Building the Kantorovich potential of three electrons on 6 sites of a square lattice

A finite lattice model has three electrons, at most one per site. The sites are A (1,0), B (1,1), C (0,2), D (1,2), E (0,3), F (0,4):

    A
    B
  C D
  E
  F

The Coulomb pair energy 100/r is rounded to w = 100, 71, 50, 45, 32, 24 at squared distances r² = 1, 2, 4, 5, 10, 17. The mean occupations are ρ = A 0.6, B 0.9, C 0.4, D 0.6, E 0.3, F 0.2. A plan is a mixture of configurations (lists of occupied sites) with these means, and V is the least mean repulsion of any plan. No quantum state with these occupations has less.

The pair energies are
    B  C   D   E   F
A 100 45  50  32  24
B     71 100  45  32
C        100 100  50
D             71  45
E                100

Given any potential u on the sites, call a configuration's repulsion minus its sum of u its net energy. If c is the lowest of the 20 net energies, averaging gives V ≥ c + Σ u_i ρ_i. Start from the Hartree potential Σ_{j≠i} w_ij ρ_j, rounded: u = A 152, B 168, C 191, D 190, E 162, F 120. The lowest is ADE, with c = 153 − 152 − 190 − 162 = −351, so V ≥ −351 + 505.4 = 154.4.

If every lowest configuration has at most k electrons in a set S, but ρ(S) > k, raising u on S by δ gains δ(ρ(S) − k), until a fuller configuration ties. Each step scans many sets for an S with a large gain. It lists the configurations that are lowest, then one that ties with them soonest and its present net energy.
1. S = BD has ρ = 1.5 but gets 1 from ADE. BDE has 2 there, at 216 − 168 − 190 − 162 = −304, so δ = 47. Now u = (152, 215, 191, 237, 162, 120), c = −398, V ≥ 177.9.
2. S = AB has ρ = 1.5 but gets 1 from ADE, BDE. ABD has 2 there, at 250 − 152 − 215 − 237 = −354, so δ = 44. Now u = (196, 259, 191, 237, 162, 120), c = −442, V ≥ 199.9.
3. S = C has ρ = 0.4 but gets none from ABD, ADE, BDE. ABC has 1 there, at 216 − 196 − 259 − 191 = −430, so δ = 12. Now u = (196, 259, 203, 237, 162, 120), c = −442, V ≥ 204.7.
4. S = F has ρ = 0.2 but gets none from ABC, ABD, ADE, BDE. BDF has 1 there, at 177 − 259 − 237 − 120 = −439, so δ = 3. Now u = (196, 259, 203, 237, 162, 123), c = −442, V ≥ 205.3.

The lowest configurations can now be mixed into ρ, and such a plan attains the bound:
probability | configuration | repulsion | sum of u
0.4 | ABC | 100 + 45 + 71 = 216 | 658
0.2 | BDE | 100 + 45 + 71 = 216 | 658
0.2 | BDF | 100 + 32 + 45 = 177 | 619
0.1 | ABD | 100 + 50 + 100 = 250 | 692
0.1 | ADE | 50 + 32 + 71 = 153 | 595
Hence V = 0.4·216 + 0.2·216 + 0.2·177 + 0.1·250 + 0.1·153 = 205.3, which is 47.79 below the mean field, Σ_{i<j} w_ij ρ_i ρ_j = 253.09. Relative to that 47.79, the gap was 107% initially, 57% after step 1, 11% after step 2 and 1.3% after step 3.

A state with this density exceeds V by its mean net energy above c. The next configurations are ACD (1 above), ABE (2 above), ADF (5 above), BCF (10 above), BCD (14 above) and ABF (20 above). So any state with this density, quantum or classical, whose repulsion is at most 205.4 has at least 90% of its probability on the five lowest ones.